Exactly solvable pieces for the spin-1/2 Heisenberg model on the diamond-decorated square lattice, J = (−1, 2/3)

Spins 1/2 sit on the infinite square lattice with every bond replaced by a bonded pair of sites, each joined to both its ends. Its 2D cell has five sites (A, B1 to B4), and B1(0,−1) is B1 shifted by (0,−1) cells. Each cell's ten bonds form two symmetry classes:
class 1, J₁ = −1: A–B1, A–B1(0,−1), A–B2, A–B2(0,−1), A–B3, A–B3(1,0), A–B4, A–B4(1,0) (making a connected net)
class 2, J₂ = 2/3: B1–B2, B3–B4 (making dimers)
H = Σ J Sᵢ·Sⱼ counts each bond once, with ħ = 1. Bound the ground-state energy per site, e.

Decimal bounds are rounded outwards (lower ones down, upper ones up). Gaps and percentages come from the printed numbers.

Let cₖ be the mean of ⟨S·S⟩ over class k. The classes have 8/5 and 2/5 bonds per site, so e = −(8/5)c₁ + (4/15)c₂. An operator inequality on a small piece, averaged over its symmetry copies, constrains c₁ and c₂ in any state. Minimizing e under such constraints gives a lower bound. A piece's sites are numbered as listed, and a sum of spins shares its letter with its quantum number.

Single bonds allow −3/4 ≤ c₁, c₂ ≤ 1/4, so e ≥ −3/5, with the optimum c = (1/4, −3/4).

Stars gain nothing, as c = (1/4, −3/4) still satisfies all 3 inequalities kept for these pieces, which aren't listed here.

Simplices gain nothing, as c = (1/4, −3/4) still satisfies the one inequality kept for these pieces: 2c₁ + c₂ ≥ −3/4, from equal weights on the triangle {A, B1, B2}.

Complete multipartite pieces gain nothing, as c = (1/4, −3/4) still satisfies the one inequality kept for these pieces: 4c₁ ≥ −2, from equal weights on the square {A, A(1,0), B3(1,0), B4(1,0)} (opposite corners first).

Pieces with weighted inner bonds.
(a) On the triangle {A, B1, B2}, K = S₂+S₃ and T = S₁+K give −2S₁·K + S₂·S₃ = −T(T+1) + (3/2)K(K+1), with minimum −3/4 at (K, T) = (0, 1/2) and (1, 3/2) (next 9/4 at (1, 1/2)). Its bonds 1–2, 1–3 (class 1) and 2–3 (class 2), counted with their weights, give −4c₁ + c₂ ≥ −3/4, which the last optimum's −7/4 violates.
By c₁ ≤ 1/4 and (a), e = (8/15)(−c₁) + (4/15)(−4c₁ + c₂) ≥ −2/15 − 1/5 = −1/3, now at c = (1/4, 1/4).

Trial states give upper bounds.
Put all spins up. Then 0 of 8 and 0 of 2 bonds are antiparallel, so c = (1/4, 1/4) and e ≤ −1/3 < −0.3333.

Each row keeps the pieces above it, except in the last column. Gaps run from the exact fractions above to the −1/3 of the collinear state, relative to its magnitude.
pieces added | inequalities kept for these pieces (the strongest for each left side) | e ≥ | gap | e ≥ from these and single bonds
single bonds | 4 | −0.6000 | 80% | −0.6000
stars | 3 | −0.6000 | 80% | −0.6000
simplices | 1 | −0.6000 | 80% | −0.6000
complete multipartite pieces | 1 | −0.6000 | 80% | −0.6000
pieces with weighted inner bonds | 12 | −0.3334 | 0% | −0.3334
Of the inequalities kept in all rows together, 14 aren't printed above, as no bound in the table needs them.

The bounds meet, so e = −1/3 and the collinear state is an exact ground state. With e ≤ −1/3, single bonds and the lettered inequalities force c₁ = 1/4; c₂ = 1/4.

Varying J₂ alone needs no new inequality. The bound is then a broken line:
J₂ | optimal c | e ≥
0 to 1 | (1/4, 1/4) | −2/5 + (1/10)J₂
1 to 2 | (0, −3/4) | −(3/10)J₂
From J₂ = 0 to 1 the bound equals the energy of the collinear state, which is therefore a ground state there.
From J₂ = 1 to 2 the bound equals the energy of the product of ground states of the class-2 dimers, which is therefore a ground state there.